NO¹⁴⁺ at a bond length of 2.5, 5fδ state: a lower bound for an excited state, by cutting at its nodes

An electron moves around two fixed nuclei on the z axis: A, of charge 8, at z = −1.25, and B, of charge 7, at z = 1.25. Its distances are a from A and b from B. In atomic units, without the constant Coulomb energy between A and B,
  H = −∇²/2 + V, with V = −8/a − 7/b.
Use the prolate spheroidal coordinates λ = 2(a + b)/5 and μ = 2(a − b)/5, and let p = λ² − μ², so that λ ≥ 1, −1 ≤ μ ≤ 1 and V = 4μ/(5p) − 12λ/p. The eigenfunctions with angular momentum 2 about the axis can be taken to be (x + iy)² times a function of λ times a function of μ. E is the energy of the one with one node in λ and one node in μ, named here by its united-atom limit. Numerically, E ≈ −3.73673 (computed). The task is to prove E ≥ −3.744 without a basis set.

With the factor (x + iy)² taken out, 3.125p(H + 3.744) acts as the sum of
  L = −(λ² − 1)∂²/∂λ² − 6λ∂/∂λ + 11.7λ² − 37.5λ and
  M = −(1 − μ²)∂²/∂μ² + 6μ∂/∂μ + 2.5μ − 11.7μ².
Let F be L's eigenvalue with one node, and G be M's with one node. If −3.744 is replaced by a higher energy, F + G falls, because p > 0, and it vanishes at E. So the claim is that F + G ≥ 0. Numerically F ≈ −1.8665 and G ≈ 1.9439, so the two lower bounds can afford to lose 0.0774 between them.

To bound an eigenvalue with n nodes, cut the range at any n points. Vanishing there is n conditions, so by the min–max principle the eigenvalue is at least the lowest of the pieces' own lowest eigenvalues, for functions that vanish at the cuts. Nothing is lost if the cuts are at the true nodes. By Barta's inequality, a piece's lowest eigenvalue is at least the infimum of w = Lφ/φ, or Mφ/φ, for any smooth φ that is positive inside it. Take φ to be exp(−S) times a factor that vanishes at the cuts, with separate coefficients in S on each piece. Each round works on one variable, and first tries moving its cuts, if any are free to move. If there are none, or that wins back too little of the loss, it adds a term instead. The terms to try are drawn at random from a short list, with some constants sized from the computed mean of λ on its outermost piece. They are judged by the total over the pieces, since moving the cuts can share out a gain. Optimized values are only computed. The losses come from the printed numbers, as does the final percentage, which is rounded up.

A hydrogen-like 5f orbital with this energy has its radial node at r ≈ 1.46. At that distance from the axis in the midplane, λ = √(1 + 0.64r²), so first cut at λ = 1.5. With only λ in S, some piece has no bound (computed), so include ln(λ) too.
On 1 ≤ λ ≤ 1.5, with φ = (1.5 − λ) exp(−αλ − β ln(λ)),
  w = −β(λ² − 1)/λ² + 6β + (6α − 37.5)λ + 11.7λ² − 2β(λ² − 1)/(λ(1.5 − λ)) − 2α(λ² − 1)/(1.5 − λ) + 6λ/(1.5 − λ) − (β/λ + α)²(λ² − 1).
The best choice is α ≈ 4.07 and β ≈ −0.862, for which inf w ≈ 5.4.
On λ ≥ 1.5, with φ = (λ − 1.5) exp(−αλ − β ln(λ)),
  w = −β(λ² − 1)/λ² + 6β + (6α − 37.5)λ + 11.7λ² + 2β(λ² − 1)/(λ(λ − 1.5)) + 2α(λ² − 1)/(λ − 1.5) − 6λ/(λ − 1.5) − (β/λ + α)²(λ² − 1).
The best choice is α ≈ 2.20 and β ≈ 2.10, for which inf w ≈ −8.6.

First cut μ at the node of the united atom's spherical harmonic, μ = 0.
On −1 ≤ μ ≤ 0, with φ = −μ exp(−αμ),
  w = 2α(1 − μ²)/μ + 6 − α²(1 − μ²) + (2.5 − 6α)μ − 11.7μ².
The best choice is α ≈ 0.000, for which inf w ≈ −8.2.
On 0 ≤ μ ≤ 1, with φ = μ exp(−αμ),
  w = 2α(1 − μ²)/μ + 6 − α²(1 − μ²) + (2.5 − 6α)μ − 11.7μ².
The best choice is α ≈ 0.000, for which inf w ≈ −3.2.

Round 1. The bounds lose 6.7 on F and 10 on G, so work on G. The lowest piece is −1 ≤ μ ≤ 0. A piece's level rises as it shrinks, so adjust the cut numerically, towards equal bounds. Rounded, the new cut is at μ = −0.1, and inf w on the pieces is −5.7 and −5.6.

Round 2. The bounds lose 6.7 on F and 7.6 on G, so work on G. An attempt to move the cut gains little. The piece whose bound is furthest below its own computed level is −0.1 ≤ μ ≤ 1, where the best S is about 0.304μ, for which w is 6.0, 5.5, 3.1, 0.3 and −3.4 at μ = 0, 0.2, 0.5, 0.7 and 0.9. Try another term in S:
  term | inf w on each piece
  μ⁴ | −0.02, 0.85
  ln(1 + μ²) | 0.39, 1.51
  μ⁶ | −0.81, −0.15
  1/(2 + μ) | 0.47, 2.19
Keep 1/(2 + μ), which has the highest total, so that S = αμ + β/(2 + μ).

Round 3. The bounds lose 6.7 on F and 1.5 on G, so work on F. The lowest piece is λ ≥ 1.5. A piece's level rises as it shrinks, so adjust the cut numerically, towards equal bounds. Rounded, the new cut is at λ = 1.677, and inf w on the pieces is −1.912 and −1.914.

Round 4. The bounds lose 0.048 on F and 1.5 on G, so work on G. The lowest piece is −1 ≤ μ ≤ −0.1. A piece's level rises as it shrinks, so adjust the cut numerically, towards equal bounds. Rounded, the new cut is at μ = −0.184, and inf w on the pieces is 1.59 and 1.59.

Round 5. The bounds lose 0.048 on F and 0.35 on G, so work on G. An attempt to move the cut gains little. The piece whose bound is furthest below its own computed level is −1 ≤ μ ≤ −0.184, where the best S is about −0.045μ − 2.03/(2 + μ), for which w is 3.88, 1.67, 1.93, 2.86 and 3.68 at μ = −0.96, −0.78, −0.59, −0.41 and −0.25. Try another term in S:
  term | inf w on each piece
  μ³ | 1.695, 1.853
  μ² | 2.021, 1.875
  ln(2 − μ) | 2.035, 1.839
  μ⁶ | 1.914, 1.764
Keep μ², which has the highest total, so that S = αμ + β/(2 + μ) + γμ².

Round 6. The bounds lose 0.048 on F and 0.069 on G, so work on G. The lowest piece is −0.184 ≤ μ ≤ 1. A piece's level rises as it shrinks, so adjust the cut numerically, towards equal bounds. Rounded, the new cut is at μ = −0.1763, and inf w on the pieces is 1.9222 and 1.9226.

Round 7. The bounds lose 0.048 on F and 0.022 on G, so work on F. An attempt to move the cut gains little. The piece whose bound is furthest below its own computed level is λ ≥ 1.677, where the best S is about 3.28881λ − 0.86 ln(λ), for which w is −1.736, −1.844, −1.878, 1.178 and 23.239 at λ = 1.7, 2.1, 2.8, 4.7 and 8.3. Try another term in S:
  term | inf w on each piece
  λ³ | −1.8927, −1.9139
  1/(1 + λ) | −1.8886, −1.9022
  1/λ | −1.8880, −1.8466
  ln(1 + λ) | −1.8882, −1.8492
  1/(3 + λ) | −1.8885, −1.8452
On the unbounded piece, λ² or λ³ would send w to −∞, so neither is ever used there, and the last entry in such a row is just the old bound.
Keep 1/(3 + λ), which has the highest total, so that S = αλ + β ln(λ) + γ/(3 + λ).

The bounds are now about −1.8885 and 1.9222, whose sum is safely positive. So it is enough to prove F ≥ −1.9 and G ≥ 1.9. On each piece, try subsets of the terms, and keep the fewest that leave room for rounding. Round their coefficients one at a time, optimizing the rest again. With these rounded coefficients, each piece's inequality is one for a polynomial on an interval, and is proved by Bernstein subdivision:
  1 ≤ λ ≤ 1.677: φ = (1.677 − λ) exp(−S) with S = 3.36λ − 0.29 ln(λ) + 9/(3 + λ) gives w ≥ −1.9
  λ ≥ 1.677: φ = (λ − 1.677) exp(−S) with S = 3.345λ + 12/(3 + λ) gives w ≥ −1.9
  −1 ≤ μ ≤ −0.1763: φ = (−0.1763 − μ) exp(−S) with S = 0.39μ + 0.32/(2 + μ) − 0.7μ² gives w ≥ 1.9
  −0.1763 ≤ μ ≤ 1: φ = (0.1763 + μ) exp(−S) with S = −1.3/(2 + μ) − 0.6μ² gives w ≥ 1.9
Hence F + G ≥ 0, and E ≥ −3.744, which is within 0.20% of the computed E.